An infinite sheet of corner-sharing squares of BaBr₂, with a cell of 11.7 bohr and model ions

The sheet has two perpendicular axes of 11.7 bohr, and each cell holds Ba at (0, 0, 0) and Br at (1/2, 0, 0), (0, 1/2, 0), given as two fractions of those axes and a height z in bohr. The atoms are clamped model ions, with Z = 2, r_c = 2.25 for Ba, and Z = 7, r_c = 0.8 for Br. They repel as point charges, and attract an electron by −Z[erf(2r/r_c + 2) + erf(2r/r_c − 2)]/2r. Electrons, N = 16 per cell, move in all of three-dimensional space with kinetic energy p²/2 and repulsion 1/r (atomic units). Bound the ground-state energy per cell, e, in the limit of large periodic supercells. Then do the same for a second geometry (trigonal-prismatic (1H) layer), with N = 16. That sheet has two axes of 8.8 bohr at 120°, and each cell holds Ba at (0, 0, 0) and Br at (1/3, 2/3, 3.75), (1/3, 2/3, −3.75), given as two fractions of those axes and a height z in bohr.

Bounds are rounded outwards (lower ones down, upper ones up). Gaps, percentages and bounds on energy differences come from the printed numbers.

From below. Replace the repulsion by erf(r/s)/r with s = 2.2, which is smaller and has a positive Fourier transform. Its energy then lies above its tangent at any reference charge (Onsager). Neutralize each ion by Gaussian clouds ∝ exp(−r²/w²), with the charges Ba 2 (w = 3.9); Br 7 (w = 1.3). The electrons become independent, and a cloud of charge q adds q erf(r/√(w² + s²))/r to its ion's potential, which makes it short-ranged:

r | 0.7 | 1 | 3 | 4 | 6
Ba | 0.43 | 0.38 | −0.11 | −0.096 | −0.019
Br | −0.60 | −2.4 | −0.23 | −0.047 | −0.0010

The constants per cell are −N/(s√π) = −4.103 for the electrons' self-energy, −19.665 for the clouds', and 0.734 from the leftover repulsions Σqq′ erfc(d/√(w² + w′² + s²))/d between sites at distance d. They come from these pairs, at unrounded d:

pair | d | number per cell | energy
Ba–Br | 5.850 | 4 | 0.728
Br–Br | 8.273 | 4 | 0.001
Ba–Ba | 11.70 | 2 | 0.004
others | – | – | 0.0006

Neumann walls can only lower the levels, so cut space at a centred slab of thickness 10. Outside it the potential exceeds −0.062, so nothing there lies below the Fermi level, −0.516. Each screened ion's potential is negative from the walls on, so adding its mirror images lowers the potential inside and makes it periodic. Those bands are certified with 4451 cosine and plane waves, where a Schur complement for the others costs 0.021, and on 36 k-points, where concavity in k costs 0.032. With both allowances they sum to at least −10.764, and the occupied ones, with all but the farthest waves' part of that complement, are:

band | parity | near k = 0 | sampled range | electrons | energy
1 | even in z | −1.099 | about −1.099 | 2 | −2.198
2 | even in z | −1.098 | −1.099 to −1.098 | 2 | −2.197
3 | even in z | −0.544 | −0.548 to −0.544 | 2 | −1.091
4 | even in z | −0.544 | −0.544 to −0.540 | 2 | −1.085
5 | even in z | −0.520 | −0.524 to −0.520 | 2 | −1.043
6 | odd in z | −0.521 | −0.521 to −0.520 | 2 | −1.041
7 | odd in z | −0.519 | −0.520 to −0.519 | 2 | −1.040
8 | even in z | −0.519 | −0.519 to −0.516 | 2 | −1.036
The energies total −10.731. Concavity, the farthest waves and rounding take off another 0.033.

From above. Take Bloch orbitals that vanish on the walls (4102 waves, periodic parts frozen around each of 9 k-points). Confining the electric field to the slab can only raise its energy (Thomson), which bounds the electrostatics by an Ewald sum over mirror images, whose cores only repel. The freezing damps exchange at separation r by no more than a factor 1 − (r/19)², and what lies beyond is negative and dropped.

trial state | kinetic | ions and Hartree ≤ | exchange ≤ | e ≤ | time
unpolarized | 8.993 | −30.912 | −5.154 | −27.07 | 7 s

The lower bound depends on the clouds as follows, each with its own s. The sums list the three constants in the order above, and gaps are relative to the trial state's exchange energy.

clouds | s | constants + bands | e ≥ | gap to −27.07, over 5.154 | time
points (w = 0) | 2.3 | −3.925 − 25.021 + 0.003 − 6.654 | −35.60 | 166% | 8 s
Ba 2 (w = 3.9); Br 7 (w = 1.3) | 2.2 | −4.103 − 19.665 + 0.734 − 10.764 | −33.80 | 131% | 8 s
Ba 2 (w = 3.9); Br 4 (w = 1.3) + 3 (w = 1.4) | 2.2 | −4.103 − 19.403 + 0.741 − 11.036 | −33.81 | 131% | 8 s

At fixed clouds, s trades two losses, measured here in the best trial state: the dropped repulsion erfc(r/s)/r, mirror images included, and the energy of the density's fluctuations about its mean.

s | dropped repulsion | fluctuations | constants + bands | e ≥
0.99 | 1.07 | 4.77 | −9.118 − 26.882 + 0.485 − 1.142 | −36.66
1.5 | 2.38 | 2.29 | −6.018 − 23.697 + 0.565 − 3.264 | −32.42
2.2 | 4.57 | 1.07 | −4.103 − 19.665 + 0.734 − 10.764 | −33.80
2.8 | 6.49 | 0.636 | −3.224 − 16.871 + 0.940 − 16.898 | −36.06
3.3 | 8.01 | 0.442 | −2.735 − 14.988 + 1.173 − 21.334 | −37.89

The walls can also be moved in. The spreads are the electrons' uncertified rms z.

slab | potential outside ≥ | e ≥ (Neumann) | spread | e ≤ (Dirichlet) | spread
6 | – | no certificate | – | −26.38 | 1.08
8 | −0.20 | −33.86 | 1.08 | −26.96 | 1.21
10 | −0.062 | −33.80 | 1.07 | −27.07 | 1.28

So −32.42 ≤ e ≤ −27.07, a gap of 0.334 per electron. Per cell it is 104% of the trial exchange energy and 20% of the upper bound's size. The scan improves on the first choice, s = 2.2. At s = 1.5 the two losses make up 44.5% and 42.8% of the gap, and the band sum's allowances, 0.044 there, 0.8%, which leaves 11.9% for the rest.

The second sheet. With s = 1.7 and the clouds Ba 2 (w = 4.8); Br 7 (w = 1.5), the pair terms include 1.231 from 6 Ba–Br at 6.315, 0.103 from 3 Ba–Ba at 8.800 and 0.030 from 6 Ba–Br at 10.83. In a slab of 17, the floor outside is −0.011 and the bands fill to −0.337:

band | parity | near k = 0 | sampled range | electrons | energy
1 | even in z | −0.876 | −0.876 to −0.875 | 2 | −1.751
2 | odd in z | −0.874 | about −0.874 | 2 | −1.748
3 | even in z | −0.363 | −0.363 to −0.359 | 2 | −0.720
4 | even in z | −0.343 | −0.359 to −0.343 | 2 | −0.708
5 | odd in z | −0.340 | −0.354 to −0.340 | 2 | −0.700
6 | even in z | −0.343 | −0.352 to −0.343 | 2 | −0.694
7 | odd in z | −0.340 | −0.348 to −0.340 | 2 | −0.688
8 | odd in z | −0.339 | −0.339 to −0.337 | 2 | −0.676
The energies total −7.685. Concavity, the farthest waves and rounding take off another 0.029.

trial state | kinetic | ions and Hartree ≤ | exchange ≤ | e ≤ | time
unpolarized | 8.865 | −30.892 | −5.105 | −27.13 | 105 s

clouds | s | constants + bands | e ≥ | gap to −27.13, over 5.105 | time
points (w = 0) | 2.3 | −3.925 − 25.021 + 0.001 − 6.659 | −35.61 | 166% | 33 s
Ba 2 (w = 4.8); Br 7 (w = 1.5) | 1.7 | −5.310 − 20.661 + 1.369 − 7.714 | −32.32 | 102% | 34 s

s | dropped repulsion | fluctuations | constants + bands | e ≥
0.77 | 0.641 | 7.15 | −11.723 − 24.830 + 1.170 − 1.271 | −36.66
1.2 | 1.53 | 3.47 | −7.523 − 23.013 + 1.243 − 3.210 | −32.51
1.7 | 2.93 | 1.82 | −5.310 − 20.661 + 1.369 − 7.714 | −32.32
2.1 | 4.18 | 1.19 | −4.299 − 18.841 + 1.504 − 11.824 | −33.46
2.5 | 5.47 | 0.827 | −3.611 − 17.175 + 1.674 − 15.822 | −34.94

slab | potential outside ≥ | e ≥ (Neumann) | spread | e ≤ (Dirichlet) | spread
13 | −0.25 | −32.67 | 3.93 | −26.76 | 3.71
15 | −0.050 | −32.35 | 3.84 | −27.08 | 3.80
17 | −0.011 | −32.32 | 3.82 | −27.13 | 3.83

So −32.32 ≤ e ≤ −27.13, a gap of 0.324 per electron. Per formula unit, the second energy minus the first lies between −5.25 and 5.29, though the upper bounds alone differ by −0.06.